Barta's bound for the XXZ model on a 16-site fragment of the square lattice

For 16 spins 1/2, H = Σ (SᵢˣSⱼˣ + SᵢʸSⱼʸ + 0.5 SᵢᶻSⱼᶻ) over 22 bonds: 1–3, 2–3, 2–6, 3–4, 3–7, 4–8, 5–6, 5–9, 6–7, 6–10, 7–8, 7–11, 8–12, 9–10, 10–11, 10–13, 11–12, 11–14, 12–15, 13–14, 14–15, 14–16. Bound the lowest energy E with total Sᶻ = 0, and the step from E to the lowest energy with Sᶻ = 1.

Bounds are rounded outwards (lower ones down, upper ones up) unless marked “about”, and the stars' minima are rounded down. Errors and the step's range come from the printed bounds.

Rotating the sublattice {1,2,4,5,7,10,12,14} by π about z (Marshall) makes every exchange element −1/2, so E ≥ min Hψ/ψ for any ψ > 0 on the 12,870 configurations with 8 spins down. If a counts antiparallel bonds, ψ = 1 has Hψ/ψ = 2.75 − 0.75a. As a is at most 22 and averages 22×2×8×8/(16×15) = 176/15, −13.75 ≤ E ≤ −6.050.

Take ψ = tᵃ with t = 1.19. Exchanging an antiparallel bond's spins adds −½t^(the change in a) to the diagonal energy. The worst configuration at each a:
a | configurations | down spins of the worst | Hψ/ψ
22 | 2 | {1,2,4,5,7,10,12,14} | −2.75 − ½(t⁻² + 4t⁻³ + 9t⁻⁴ + 2t⁻⁵ + 6t⁻⁶) ≥ −8.010
20 | 4 | {1,2,4,7,9,10,12,14} | −2.25 − ½(t² + 3t⁻² + 4t⁻³ + 7t⁻⁴ + 2t⁻⁵ + 3t⁻⁶) ≥ −7.897
19 | 20 | {1,2,5,7,8,10,12,14} | −2 − ½(t³ + 2t⁻¹ + 3t⁻² + 2t⁻³ + 8t⁻⁴ + 3t⁻⁶) ≥ −7.859
18 | 62 | {1,4,6,7,9,12,13,14} | −1.75 − ½(2 + 2t⁻¹ + 9t⁻² + 4t⁻³ + t⁻⁴) ≥ −8.205
17 | 124 | {3,4,6,7,9,12,13,14} | −1.5 − ½(t + 3 + 3t⁻¹ + 7t⁻² + 2t⁻³ + t⁻⁴) ≥ −8.170
16 | 374 | {1,2,4,5,10,11,12,14} | −1.25 − ½(t⁶ + 1 + 4t⁻¹ + 10t⁻²) ≥ −8.382
15 | 712 | {2,3,4,5,10,11,12,14} | −1 − ½(t⁴ + t² + 2t + 2 + 2t⁻¹ + 7t⁻²) ≥ −8.213
14 | 1324 | {1,4,5,6,10,11,12,14} | −0.75 − ½(t⁴ + 2t² + t + 5 + 3t⁻¹ + 2t⁻²) ≥ −8.231
13 | 1864 | {2,3,4,5,11,12,13,14} | −0.5 − ½(5t² + 3t + 4 + t⁻¹) ≥ −8.246
12 | 2374 | {1,5,6,7,8,13,14,15} | −0.25 − ½(7t² + 4t + 1) ≥ −8.087
11 | 2360 | {1,2,6,8,10,12,13,15} | −½(t³ + 7t² + 3t) ≥ −7.584
10 | 1786 | {2,3,4,5,9,13,14,15} | 0.25 − ½(2t⁴ + 2t³ + 4t² + 2t) ≥ −7.463
9 | 1024 | {1,5,6,7,8,10,11,12} | 0.5 − ½(t⁶ + 2t⁴ + 2t³ + t² + t + 2) ≥ −6.914
8 | 548 | {2,6,7,8,10,11,12,13} | 0.75 − ½(4t⁴ + 2t³ + 2t²) ≥ −6.362
7 | 212 | {1,2,3,6,7,10,11,13} | 1 − ½(t⁵ + 3t⁴ + t³ + 2t²) ≥ −5.460
6 | 58 | {5…12} | 1.25 − ½(2t⁶ + 2t⁴ + 2t³) ≥ −5.281
5 | 20 | {2…9} | 1.5 − ½(t⁶ + 2t⁴ + t³ + t²) ≥ −3.476
4 | 2 | {1…8} | 1.75 − ½(2t⁶ + t⁴ + t²) ≥ −2.801
So E ≥ −8.382. Raising t worsens the row a = 13, and lowering it a = 16. Numerically, those values of a hold 15% and 14% of the true state's weight.

For comparison, a star of d bonds with Sᶻ = m has its lowest level at −Δ/4 − ½√((d+1)²/4 + (Δ² − 1)m²) if |m| ≤ (d − 1)/2, where Δ = 0.5 is the zz coupling. Its polarized states, at Δd/4, lie higher. H is the sum of the stars of 1, 2, 3 and 4 bonds around {1,2,4,5,7,10,12,14}, with the minima −0.125 − 2/4, −0.125 − ½√(1.5² − 0.75×0.5²), −0.125 − 4/4 and −0.125 − ½√(2.5² − 0.75×0.5²), so E ≥ −0.625 − 3×0.844 − 1.125 − 3×1.357 = −8.353.

The eigenvector certifies −7.16976 ≤ E ≤ −7.16975. Barta's and Rayleigh's bounds, each optimized, with parameters counted after symmetry and errors relative to that upper end:
  tᵃ (1 parameter): −8.382 (17%) and −6.953 (3.0%)
  a factor per bond (13 parameters, 0.1 s): −7.898 (10%) and −7.051 (1.7%)
  + pairs at distance 2 (30 parameters, 0.4 s): −7.589 (5.8%) and −7.136 (0.47%)
  + all pairs (56 parameters, 1 s): −7.443 (3.8%) and −7.156 (0.19%)
Rayleigh's best t is about 1.262, and at its unrounded value Barta's bound is about −8.9.

With 7 spins down, such functions give [−7.364, −7.055]. So by them alone the step lies between −7.364 + 7.156 = −0.208 and −7.055 + 7.443 = 0.388, which doesn't even show its sign. That sector's eigenvector certifies [−7.07314, −7.07313], and the two eigenvectors narrow the difference to [0.09661, 0.09663].